Stability against breakup of charges (−2, −2, +2, +3) of masses (5, 5, 2, 1) in a plane

Four point charges move in a continuous plane, with H = Σ pᵢ²/2mᵢ + Σᵢ<ⱼ qᵢqⱼ/rᵢⱼ and ħ = 1. Particles 1 to 4 have charges −2, −2, +2, +3 and masses 5, 5, 2, 1. E is the bottom of the spectrum, at zero total momentum, with identical particles symmetric in space. Labels such as 13 name groups of particles. Is there a bound state, and by how much?

All bounds are rounded outwards (lower ones down, upper ones up), with T and the required −V rounded up. Percentages come from the printed numbers and, except the first trial function's, are rounded down.

By the HVZ theorem the continuum starts at the lowest breakup into two fragments. A trial energy proves binding only against lower bounds on those. A fragment with no attraction counts as 0, and a pair with attraction −g/r and ν = 1/mᵢ + 1/mⱼ has −2g²/ν. Triples are bounded below by a verified local energy (Barta) or by their pairs. Upper bounds come from Gaussians or from their own breakups. Rounded outwards:
13, 23: g = 4, ν = 0.7, energy [−45.715, −45.714]
14, 24: g = 6, ν = 1.2, energy −60
123: [−52.803, −52.412], at least 14% below its pair 13
124: [−87.448, −86.858], at least 44% below its pair 14
134, 234: [−60.111, −60.000], not shown to be below its pair 14

The breakups, up to symmetry, are:
fragments | their charges | energy
13 + 24 | 0, +1 | [−105.715, −105.714]
124 + 3 | −1, +2 | [−87.448, −86.858]
134 + 2 | +3, −2 | [−60.111, −60.000]
123 + 4 | −2, +3 | [−52.803, −52.412]
12 + 34 | −4, +5 | 0
The lowest is 13 + 24.

A first trial function is exp(−Σ aᵢⱼrᵢⱼ²), with a₁₃ = a₂₃ = 21, a₁₄ = a₂₄ = 17 and the rest zero. Its kinetic energy is Σaν ≈ (2 × 21 × 0.7 + 2 × 17 × 1.2) ≈ 70.2. Each ⟨1/r⟩ is √(2π/Ω), where Ω is the pair's resistance in a network of conductances aᵢⱼ: Ω₁₂ = 0.05263, Ω₁₃ = Ω₂₃ = 0.03697, Ω₁₄ = Ω₂₄ = 0.04257, Ω₃₄ = 0.05322. The potential energy is 4 × 10.93 − 8 × 13.04 − 12 × 12.15 + 6 × 10.87 ≈ −141.2. The total, about −71.0, is 33% short of −105.715.

Sums of such Gaussians, symmetrized and with every aᵢⱼ locally optimized as a random search adds terms, under a growing cap on their widths, give in ball arithmetic the upper bounds U. Margins are relative, and rounded down.
Gaussians | U | margin below −105.715 | seconds
1 | −85.9 | −18.8% | 0.03
3 | −106.4 | 0.647% | 0.09
8 | −116.0 | 9.72% | 0.4
20 | −118.555 | 12.1% | 1.1
60 | −119.111 | 12.6% | 3.1
200 | −119.154 | 12.7% | 14

U first passes −105.715 with three Gaussians. The system is bound, by at least 13.4. A separate splitting of H into triples gives E ≥ −144.74, so the binding energy is at most 39.1.

In the last trial state (⟨1/r⟩ is rounded so as to raise the energy, and ⟨r⟩ is uncertified):
pairs | qᵢqⱼ | ⟨1/r⟩ | ⟨r⟩ | ⟨r⟩ of the pair alone
12 | +4 | 10.813 | 0.135 | –
13, 23 | −4 | 17.108 | 0.120 | 0.0875
14, 24 | −6 | 16.666 | 0.121 | 0.100
34 | +6 | 9.2179 | 0.168 | –
Its potential energy is thus V ≤ −238.29, and its kinetic energy is found to be T ≤ 73.394/m₁ + 73.394/m₂ + 63.306/m₃ + 58.145/m₄. For other masses the same state, best dilated, gives E ≤ −V²/(4T). That proves binding if it's below each breakup whose fragments don't have opposite charges, since a 1/r tail binds any that do. For example:
change | T | E ≤ | those breakups ≥ | verdict
m₁ × 0.8 | 122.83 | −115.57 | −103.32 (14 + 23) | bound
m₁ × 1.25 | 116.22 | −122.14 | −108.49 (13 + 24) | bound
m₃ × 0.8 | 127.07 | −111.71 | −98.79 (13 + 24) | bound
m₃ × 1.25 | 112.83 | −125.81 | −113.34 (13 + 24) | bound
m₄ × 0.8 | 133.70 | −106.17 | −95.37 (13 + 24) | bound
m₄ × 1.25 | 107.53 | −132.01 | −117.72 (13 + 24) | bound
m₁ and m₂ × 0.8 | 126.50 | −112.21 | −100.27 (13 + 24) | bound
m₁ and m₂ × 1.25 | 113.29 | −125.30 | −110.56 (13 + 24) | bound
At the original masses it's enough that −V ≥ 224.48 > √(4 × 119.16 × 105.715). The repulsions add up to at most 98.56 and can only raise thresholds, so they could all be 14% stronger.